The vertical singlet–triplet gap of 1,4-cyclohexadiene, by partitioning

1,4-Cyclohexadiene, C₆H₈, has the SMILES C1=CCC=CC1, whose order numbers its heavy atoms. Its heavy atoms are held planar, with these (x, y, z) in Å and their images under x → −x, y → −y and z → −z: C1 (0, −1.26, −0.67), C3 (0, 0, 1.50), H on C3 (−0.87, 0, 2.18). The other hydrogens lie on the outer bisectors, with C–H = 1.09 Å. π means odd in x. Ĥ is the Coulomb Hamiltonian of 8 π electrons (36 more are frozen) in 8 orbitals: π₁² π₂² π₃² π₄² of Hartree–Fock (RHF) in cc-pVDZ, and the 4 virtual π combinations closest to the STO-3G space. Its rounded integrals define a finite-basis problem, not the continuum one. Energies are in mEh, with totals counted from E(RHF) = −231.852 Eh. The Fock levels are π₁ −591 (33% on H), π₂ −557 (45% on H), π₃ −359, π₄ −329, π₅ 288, π₆ 294, π₇ 639 (48% on H) and π₈ 683 (40% on H). Percentages are uncertified weights of orbitals on atoms (all H together) and, below, of vectors in excitations i → a of the RHF determinant (only the largest are listed). The active orbitals are then relaxed to minimize the mean energy of the two states below (CASSCF), and keep their names.

Bound G = E(triplet) − E(singlet) between the lowest states of each spin in these orbitals (labels in D₂h), from growing sets of perturbatively selected configurations. Bounds are rounded outwards. Widths are taken from the printed bounds; other table entries, intermediate steps and diagnostics use unrounded values.

As an exception, the bounds on G come from the printed bounds on the two energies. The Ritz bound U is rounded up.

Each set starts from the heaviest configuration in its spin's lowest state, as found by an untimed diagonalization. The kept configurations give a Ritz bound U, with residual r. Replacing Ĥ's block among the others by anything smaller gives a lower bound, as a small Schur complement. Two choices are a flat floor q, and a scaled diagonal U + κ(D − U), with D each configuration's mean energy. The best q and κ are found from that whole block, and proved by Cholesky factorizations. For small r, the scaled bound is usually about U − e₂/κ, where e₂ = Σr²/(D − U) is the second-order correction.

The singlet (480 ¹Ag states) starts from RHF's occupations. Its largest second-order terms are 16.0 (π₃ π₄ → π₅ π₆), 7.91 (π₃² → π₆²) and 4.81 (π₄² → π₅²). With a residual norm of 247.84 and q = 268, the flat bound is 135.10 − √(132.90² + 247.84²) ≈ −146.2.
kept | ms | U | ‖r‖ | q | flat bound | e₂ | κ | scaled bound | state that limits κ
1 | 79 | 2.2 | 248 | 268 | −146.2 | 59.6 | 0.36 | −118.4 | 24% π₃ π₄ → π₅ π₆
5 | 76 | −31.5 | 207 | 493 | −105.0 | 30.9 | 0.55 | −87.2 | 14% π₂ π₃ → π₆ π₇
15 | 78 | −50.2 | 174 | 517 | −108.6 | 18.0 | 0.59 | −82.1 | 16% π₂ π₃ → π₆ π₇
56 | 79 | −66.7 | 72.8 | 527 | −78.0 | 2.34 | 0.63 | −70.8 | 2.6% π₂ π₄² → π₅ π₇²
102 | 95 | −68.4 | 46.0 | 870 | −71.1 | 0.841 | 0.64 | −70.0 | 8.1% π₂² π₃ → π₆ π₇ π₈
216 | 160 | −69.24 | 19.2 | 965 | −69.64 | 0.136 | 0.68 | −69.46 | 10% π₂² π₃ → π₆ π₇ π₈
With 102 kept, the scaled bound is 0.61 under the uncertified −69.391, and the flat one 1.7. Plain U − e₂ is no bound: with 1 kept it gives −57.4, above that −69.391.

The triplet (596 ³B₁u states) starts from π₃ → π₆. Left outside is a state that is 93% π₄ → π₅, too low for a useful κ. With a residual norm of 233.95 and q = 220, the flat bound is 234.96 − √(14.96² + 233.95²) ≈ 0.5.
kept | ms | U | ‖r‖ | q | flat bound | e₂ | κ | scaled bound | state that limits κ
1 | 72 | 250.0 | 234 | 220 | 0.5 | – | – | – | 93% π₄ → π₅
5 | 140 | 136.0 | 204 | 628 | 62.0 | 32.6 | 0.52 | 78.3 | 10% π₂ π₃ → π₆ π₈
19 | 130 | 118.6 | 175 | 637 | 58.6 | 17.8 | 0.54 | 84.9 | 13% π₂ π₃ → π₆ π₈
54 | 130 | 108.8 | 134 | 641 | 69.4 | 9.84 | 0.55 | 89.3 | 15% π₂ π₃ → π₆ π₈
123 | 160 | 99.9 | 62.4 | 817 | 93.8 | 1.90 | 0.64 | 96.7 | 5.0% π₂² → π₇ π₈
268 | 300 | 97.91 | 16.1 | 842 | 97.54 | 0.100 | 0.67 | 97.75 | 5.5% π₁ π₂ π₃ π₄ → π₅ π₆ π₇²
With 123 kept, the scaled bound is 1.1 under the uncertified 97.801, and the flat one 4.0. Plain U − e₂ is no bound: with 5 kept it gives 103.4, above that 97.801. Ignoring the signs outside the kept 123, as Gershgorin's discs do, would cut κ from 0.64 to 0.14.

Factorizations show that no other symmetry of either spin in this space falls below its bound. Row by row, with the better lower bound, G lies in [−1.7, 368.4], [109.8, 223.2], [135.1, 200.7], [156.0, 179.6], [165.1, 169.9] and [166.99, 167.37]. The last is [4.544, 4.555] eV, with a width of 0.23% of the uncertified |G| = 167.2 mEh. In this space the singlet is lower, as row 2 is the first to show.